Finite-size gap criteria for a 5-state chain with a matrix-product ground state

On an infinite chain with the states |0⟩, |1⟩, |2⟩, |3⟩, |4⟩, Ω has amplitudes ⋯A(s₁)A(s₂)⋯, where
A(0) = [[0,0,1], [0,0,0], [0,−2,0]]
A(1) = [[0,1,0], [0,0,1], [1,0,0]]
A(2) = [[0,0,1], [1,0,0], [0,1,0]]
A(3) = [[2,0,0], [0,1,0], [0,0,0]]
A(4) = [[0,0,0], [0,0,2], [1,0,0]]
In H = Σhᵢ, each h projects 2 adjacent sites on the kernel of their density matrix in Ω. Bound the bulk gap Δ.

All bounds are rounded outwards (lower ones down, upper ones up). The percentage width comes from the printed bounds, as does the percentage after “at least”, which is rounded down.

The entries of A(s₁)A(s₂) give the 2-site states that occur in Ω:
(1,1): |01⟩ + |04⟩ + |12⟩ + |21⟩ + |24⟩ + 4|33⟩
(1,2): −2|00⟩ + |02⟩ + |13⟩ − 2|20⟩ + |22⟩ + 2|31⟩
(1,3): |11⟩ + 2|14⟩ + 2|30⟩ + 2|32⟩
(2,1): |11⟩ + |14⟩ + 2|23⟩ + |32⟩ + 2|41⟩ + 2|44⟩
(2,2): −2|10⟩ + |12⟩ + |21⟩ + |33⟩ − 4|40⟩ + 2|42⟩
(2,3): |20⟩ + |22⟩ + |31⟩ + 2|34⟩
(3,1): −2|02⟩ + 2|13⟩ + |22⟩ + 2|43⟩
(3,2): −2|03⟩ + |11⟩ + |23⟩ + |41⟩
(3,3): −2|01⟩ − 4|04⟩ + |10⟩ + |12⟩ + |21⟩ + 2|24⟩ + |40⟩ + |42⟩
They span 9 of 25 dimensions. Products of length 2 span all 3×3 matrices and 3 sites have exactly 9 zero-energy states. So on any longer stretch those differ only by their end indices, and Ω is the infinite chain's only one. The range of h is the orthogonal complement, spanned by these vectors:
|00⟩ + |02⟩ + |13⟩; |20⟩ + |31⟩ − |34⟩; |00⟩ − |02⟩ − |13⟩ − |20⟩ + |31⟩; |02⟩ − |13⟩ + 2|43⟩; |00⟩ + 2|22⟩ − |34⟩ − |43⟩
|12⟩ − |21⟩; |01⟩ − |04⟩ − |10⟩ − |42⟩; 2|01⟩ − |04⟩ + |10⟩ − |24⟩ + |42⟩; |04⟩ + |10⟩ + 2|12⟩ + |21⟩ − |33⟩; |12⟩ + |21⟩ − 2|24⟩ + |40⟩ + |42⟩; 2|01⟩ − |10⟩ + |12⟩ + |24⟩ − |33⟩ + |40⟩ + |42⟩
|14⟩ − |32⟩; |23⟩ − |41⟩; |03⟩ + 2|11⟩ − |30⟩ − |44⟩; |03⟩ + |23⟩ + |41⟩ − 2|44⟩; |14⟩ − 2|30⟩ + |32⟩ − |44⟩

H² is H plus anticommutators, and only those of overlapping terms can be negative. Projectors obey {h₁,h₂} ≥ −c(h₁ + h₂), where c² is the largest eigenvalue x < 1 of h₁h₂. Its distinct blocks with such an x above 0:
On the 41 states connected to |000⟩ h₁ and h₂ have ranks 26 and 26; x = 0.860
On the 42 states connected to |001⟩ h₁ and h₂ have ranks 27 and 27; x = 0.855
On the 42 states connected to |003⟩ h₁ and h₂ have ranks 27 and 27; x = 0.811
So c ≤ 0.928: H² ≥ (1 − 2c)H has coefficient −0.856 and fails.

Finite-size criteria. Let εₘ be the least nonzero level of m consecutive terms. Here ε₃ ≥ 0.0732, so for weights wⱼ the translates of (Σwⱼhⱼ)² sum to at least ε₃(Σwⱼ)²H/3, by Cauchy–Schwarz. That sum counts the products of terms n apart with weight qₙ = Σwⱼwⱼ₊ₙ. Compared with q₁H², it lacks only products of commuting terms, which are ≥ 0, and h² = h bounds its excess.
Knabe's flat weights: w = (1, 1, 1), q = (3, 2, 1), so 2H² + H ≥ (3²/3)·0.0732H, which is empty unless ε₃ > 1/3.
Gosset and Mozgunov's j(m + 1 − j): w = (3, 4, 3), q = (34, 24, 9), so 24H² + 10H ≥ (10²/3)·0.0732H, which is empty unless ε₃ > 3/10.

The transfer map E(X) = ΣA(s)XA(s)ᵀ is [[4,1,2], [1,1,5], [2,5,0]] on X₁₁,X₂₂,X₃₃ and [[2,1,1], [1,0,3], [1,−1,0]] on X₁₂,X₂₃,X₃₁ (likewise transposed). From (x − 7)(x² + 2x − 12)(x³ − 2x² + x − 8)² = 0 its top eigenvalue is λ = 7, with left eigenvector L = diag(1, 1, 1) and right R = diag(1, 1, 1). The next in modulus is −4.61, so the correlation length is 2.39.

One site has density matrix [[5,0,−1,0,0], [0,3,0,0,3], [−1,0,3,0,0], [0,0,0,5,0], [0,3,0,0,5]]/21. A single mode Σₓe^(ikx)(Oₓ − ⟨O⟩)Ω is orthogonal to Ω, so Δ is at most its energy f/S, where f and S are the Fourier sums over all x of ⟨O₀†HOₓ⟩ and of the connected Cₓ = ⟨O₀†Oₓ⟩. The 9 best distinct bounds from the |s⟩⟨t|, with k the best multiple of π/2 or π/3 for each O:
O | ⟨O⟩ | C₀, C₁, C₂ | f | k | S | Δ ≤
|0⟩⟨0| | 5/21 | 80/441, −13/441, 83/3087 | 0.147 + 0.00619 cos k | π | 0.386 | 0.365
|0⟩⟨2| | −1/21 | 62/441, −1/63, 53/3087 | 0.1378 − 0.003619 cos k | π | 886/3381 | 0.540
|3⟩⟨0| | 0 | 5/21, 0, 4/1029 | 0.199 + 0.00724 cos k | π | 295/1197 | 0.779
|3⟩⟨1| | 0 | 1/7, 2/147, 5/343 | 0.1166 + 0.005541 cos k | 0 | 92/427 | 0.567
|3⟩⟨2| | 0 | 1/7, 2/147, 1/147 | 0.1166 + 0.005541 cos k | 0 | 82/427 | 0.637
|3⟩⟨3| | 5/21 | 80/441, 26/441, 44/3087 | 0.1547 + 0.05079 cos k | 0 | 0.3545 | 0.580
|3⟩⟨4| | 0 | 5/21, 0, 4/343 | 0.2292 + 0.008515 cos k | π | 311/1197 | 0.850
|4⟩⟨2| | 0 | 1/7, 2/147, 1/147 | 0.1439 − 0.002049 cos k | 0 | 82/427 | 0.739
|4⟩⟨4| | 5/21 | 80/441, −13/441, 83/3087 | 0.1853 − 0.001395 cos k | π | 0.3857 | 0.485
Optimizing a plane wave of one tensor B that replaces the A's on 1, 2, 3 sites (36, 180, 900 parameters, 6 s) gives Δ ≤ 0.0515, 0.0458, 0.0452 at k = π.

The lower bounds from each length follow, but no length makes a finite-size criterion positive. A semidefinite program also finds a γ for which H² − γH splits into positive m-term pieces and positive distant products, so Δ ≥ γ.
m | largest matrix | εₘ ≥ | unknowns in the program | γ | seconds
2 | 42 | 0.0728 | 51 | fails (≈ −0.65) | 0.05
3 | 209 | 0.0732 | 2301 | 0.00313 | 6

So 0.00313 ≤ Δ ≤ 0.0452, a width of 93% of the upper bound. The level ε₃ exceeds Δ by at least 61%.